Entropy of the four-colouring problem on a two-dimensional net with coordination 5

The infinite net has sites A and B in each cell (x,y). The bonds are A–A(0,1), A–B, A–B(−1,−1), A–B(−1,1), B–B(0,1) and their translates, where a bare letter means cell 0. Each site has one of the colours a, b, c, d, and δᵢⱼ is 1 for equal colours and 0 otherwise. The Boltzmann weight has a factor (1 − δᵢⱼ) for each bond. Z sums these weights on a box of N sites with free boundaries. Bound p = lim (ln Z)/N, the entropy per site.

Bounds are rounded outwards (lower ones down, upper ones up). Gaps and percentages come from the printed numbers.

Label sublattices by x + y mod 2, and give the states a, b, c, d independent probabilities (0, 1/2, 1/2, 0) on A₀ and B₁; (1/2, 0, 0, 1/2) on A₁ and B₀, which breaks no exclusion. No state has an entropy above p, so p ≥ 0.6931.

Order the sites by y, then x, then letter, and write the weight as a product of one factor W per site, which depends on that site and on a few earlier ones, its shield. Summing over the last site turns its W into a number R(shield), and so on backwards, so each site multiplies Z by between min R and max R. Moving a positive factor from some sites in one W to their translates in another leaves p unchanged, and can make R more even. Each site is numbered 0, and its shield 1, 2, … is the first k of its list, but always includes those before the semicolon, with which it interacts.
A: A(0,−1), B(−1,−1); B(−1,0), A(1,−1), B(0,−1), A(−1,0), B(−2,0), A(2,−1)
B: A, A(1,−1), B(0,−1); B(−1,0), A(2,−1), B(1,−1), A(3,−1), B(2,−1)
Shield states are listed up to permuting the colours. States that break an exclusion within the shield cannot occur, and are left out.

With nothing moved, only the sites that interact with site 0 matter.
A: W = (1 − δ₀₁)(1 − δ₀₂), so R(aa) = 3, R(ab) = 2.
B: W = (1 − δ₀₁)(1 − δ₀₂)(1 − δ₀₃), so R(aaa) = 3, R(aab) = R(aba) = R(abb) = 2, R(abc) = 1.
Hence 2 × 1 ≤ e^(2p) ≤ 3 × 3, and 0.346 ≤ p ≤ 1.099.

At k = 3, move factors from 1,2 of A to 0,3 of A and 2,3 of B to 0,3 of A.
A: With the exclusion already obeyed on 1–3 and 2–3, W = (1 − δ₀₁)(1 − δ₀₂) · (4/3)^(δ₀₃ − δ₁₂) · (3/2)^δ₀₃, and R = 3/2 + 2×3/4 = 3 always.
B: W = (1 − δ₀₁)(1 − δ₀₂)(1 − δ₀₃) · (2/3)^δ₂₃, so R(aaa) = R(aab) = R(aba) = 3×2/3 = 2, R(abb) = 2×2/3 = 4/3, R(abc) = 1.
Hence 3 × 1 ≤ e^(2p) ≤ 3 × 2, and 0.549 ≤ p ≤ 0.896.

Next, arbitrary moved factors are optimized for each side separately, the lower one by a local search. The upper bound is then the Markov entropy decomposition, which replaces the entropy per site by that of a site given its shield. Gaps are relative to Δ ≈ 0.769, the midpoint of the best bounds.
k | shield states | p ≥ | p ≤ | gap/Δ | time
2 | 7 | 0.346 | 1.099 | 98% | 0.06 s
3 | 7 | 0.635 | 0.896 | 34% | 0.06 s
4 | 22 | 0.635 | 0.896 | 34% | 0.07 s
5 | 70 | 0.688 | 0.825 | 18% | 0.09 s
6 | 191 | 0.697 | 0.811 | 15% | 0.2 s
7 | 746 | 0.729 | 0.800 | 9.2% | 0.4 s
8 | 2,420 | 0.739 | 0.799 | 7.8% | 3 s

Adding B(−1,0) for A at k = 3 divides the gap by 2.9, while adding A(1,−1) for A and B(−1,0) for B at k = 4 doesn't change it to the digits shown. The table's lower bounds first beat the product state's at k = 6. The Bethe approximation, 0.7355, lies 0.46% of Δ below the best lower bound. At k = 6, the upper bound is 1.099 with nothing moved, no better with one-site factors, 0.830 with pairs, 0.816 with triples and 0.811 with four-site factors, as with all factors.